The best shape of cluster for the periodic Anderson model on the zigzag ladder at n = 4/3

Spin-½ electrons move on an infinite one-dimensional lattice. Each site i also has a second orbital, labelled i′. The bonds are of two types:
  α (first neighbours): j–(j+1), with t = 1
  β (second neighbours): j–(j+2), with t = 0.3
Each site has four bonds.

  H = −Σ_bonds t T_ij + Σ_sites [U₂ d_i′ − v T_ii′],

with T_ij = Σ_σ (c†_iσ c_jσ + h.c.), n_i = n_i↑ + n_i↓ and d_i = n_i↑ n_i↓. Here U₂ = 4 and v = 1.5. There are n = 4/3 electrons per site, and e is the ground-state energy per site.

Which of these clusters of four sites gives the highest lower bound on e?
  (a) 0 1 3 5
  (b) 0 1 3 4
  (c) 0 1 2 4
  (d) 0 1 2 3

Bounds are rounded outwards (lower ones down, upper ones up). Gaps come from the printed numbers.

Averaging a ground state over the lattice's symmetries keeps its energy and gives equivalent terms equal means. So if a cluster operator h has the same total coefficient, for each type of term, as one cell of H − μ Σ (n_i + n_i′), then e − (4/3)μ = ⟨h⟩, which is at least the lowest level λ of h over all sectors of particle number and Sᶻ. Each bound has its own best μ, and a cluster's means refer to a mixture of the lowest states of h with the right density. A cell has one α bond and one β bond, so with the sites numbered as listed, equal weights are:
cluster | bonds | shape | weight of a bond (α, β) | of a site
(a) | α 12, β 23 34 | path | 1, 1/2 | 1/4
(b) | α 12 34, β 23 | path | 1/2, 1 | 1/4
(c) | α 12 23, β 13 34 | triangle, one dangling site | 1/2, 1/2 | 1/4
(d) | α 12 23 34, β 13 24 | two triangles | 1/3, 1/2 | 1/4

Upper bounds come from trial states. Uncorrelated sites, filled at random so as to minimize just the on-site terms, have energy about −1.8319. A Hartree–Fock state (local spins up to 0.17 per orbital, a net spin of 0.23 per site) gives e ≤ −2.4982. Matrix-product states of bond dimension 16, 40 and 100 give e ≤ −2.5472, −2.5579 and −2.5604. A gap is the distance from a lower bound to −2.5604, relative to the energy −1.8319 + 2.5604 = 0.7285 gained over the uncorrelated sites.

Each bound is at its best μ. N lists the particle numbers in one optimal mixture, with uncertified probabilities.
cluster | equal weights | optimized weights | gap | N | seconds
(a) | −3.4427 | −3.1630 | 83% | 4 (0.16), 5 (0.34), 6 (0.50) | 32
(b) | −3.1001 | −3.0930 | 73% | 5 (0.67), 6 (0.33) | 7
(c) | −2.9220 | −2.7722 | 29% | 5 (0.67), 6 (0.33) | 26
(d) | −2.7110 | −2.6632 | 14% | 5 (0.67), 6 (0.33) | 7

Cluster (d) is best either way. Here a cluster with more bonds always gives the better optimized bound. Reweighting helps (a) most, by 0.2797.

The weights of (a), at μ = −0.5, round to
  h = −0.68 T_11′ − 0.78 T_22′ − 0.04 T_33′ − T_12 − 0.27 T_23 − 0.03 T_34 + 1.73 d_1′ + 2.21 d_2′ + 0.06 d_3′ + 0.27 n_1 + 0.22 n_2 + 0.01 n_3 + 0.38 n_1′ + 0.13 n_2′ − 0.01 n_3′.
With 0, 1, 2, … electrons the lowest levels are about 0.00, −1.18, −2.32, −2.42, −2.495, −2.497, −2.498, −2.498, −2.498, −2.488, −2.44, −2.33, −2.00, −0.83, 0.90, 3.32, 6.00. The proved minimum gives e ≥ −2.4979 − 0.5 × 4/3 ≥ −3.1646. A separate certificate, not shown, has less rounded coefficients, and its own minimum over all particle numbers gives −3.1630.

The weights of (c), at μ = −0.68, round to
  h = −0.35 T_11′ − 0.69 T_22′ − 0.44 T_33′ − 0.02 T_44′ − 0.48 T_12 − 0.52 T_23 − 0.25 T_13 − 0.05 T_34 + 0.65 d_1′ + 2.15 d_2′ + 1.14 d_3′ + 0.06 d_4′ + 0.14 n_1 + 0.36 n_2 + 0.17 n_3 + 0.01 n_4 + 0.22 n_1′ + 0.26 n_2′ + 0.2 n_3′.
The levels are about 0.00, −0.87, −1.71, −1.81, −1.851, −1.866, −1.866, −1.838, −1.77, −1.70, −1.47, −0.78, 0.07, 1.10, 2.49, 4.08, 6.72. The proved minimum gives e ≥ −1.8660 − 0.68 × 4/3 ≥ −2.7727. A separate certificate with less rounded coefficients gives −2.7722.

For (d), at μ = −0.7, h is the sum over rows of the coefficient times the average of the operators.
operators | equal share | mean at equal shares (uncertified) | optimized coefficient, rounded
T_ii′, total −1.5:
  T_11′, T_44′ | 1/2 | 1.18 | −0.34
  T_22′, T_33′ | 1/2 | 1.00 | −1.16
T_ij on α bonds, total −1:
  T_12, T_34 | 2/3 | 1.12 | −0.52
  T_23 | 1/3 | 0.77 | −0.48
d_i′, total 4:
  d_1′, d_4′ | 1/2 | 0.02 | 1.07
  d_2′, d_3′ | 1/2 | 0.01 | 2.93
n_i, total 0.7:
  n_1, n_4 | 1/2 | 0.89 | 0.13
  n_2, n_3 | 1/2 | 0.81 | 0.57
n_i′, total 0.7:
  n_1′, n_4′ | 1/2 | 0.48 | 0.14
  n_2′, n_3′ | 1/2 | 0.49 | 0.56
The terms that leave no choice add −0.3(T_13 + T_24)/2.
The levels are about 0.00, −0.74, −1.47, −1.60, −1.720, −1.730, −1.729, −1.65, −1.47, −1.14, −0.77, −0.11, 0.54, 1.57, 2.85, 4.78, 6.80. The proved minimum gives e ≥ −1.7304 − 0.7 × 4/3 ≥ −2.6638. A separate certificate with less rounded coefficients gives −2.6632. Equal weights let ⟨T_12⟩ exceed ⟨T_23⟩ by 0.35, and the optimum brings both to about 0.93.

The gap 0.1028 of (d) splits among the terms of H by the difference of their uncertified means:
term | coefficient per site | mean in the bound | in the best trial state | part of the gap
T_ii′ | −1.5 | 1.106 | 1.130 | −0.036
T_ij on α bonds | −1 | 0.931 | 0.930 | 0.001
T_ij on β bonds | −0.3 | 0.421 | −0.012 | 0.130
d_i′ | 4 | 0.013 | 0.015 | 0.008

Two shapes can share H, each adding its own λ. Pairing (d) with (c) gains nothing at this precision. No other pair was tried.

Result: −2.6632 ≤ e ≤ −2.5604, a gap of 14%. The lower bound comes from the separate certificate for cluster (d). The best mean-field energy found, −2.4982, is too high by 0.0622 to 0.1650.

With U₂ tripled, the optimized bounds become (a) −3.1184, (b) −3.0478, (c) −2.7288 and (d) −2.6127, so the lead is unchanged.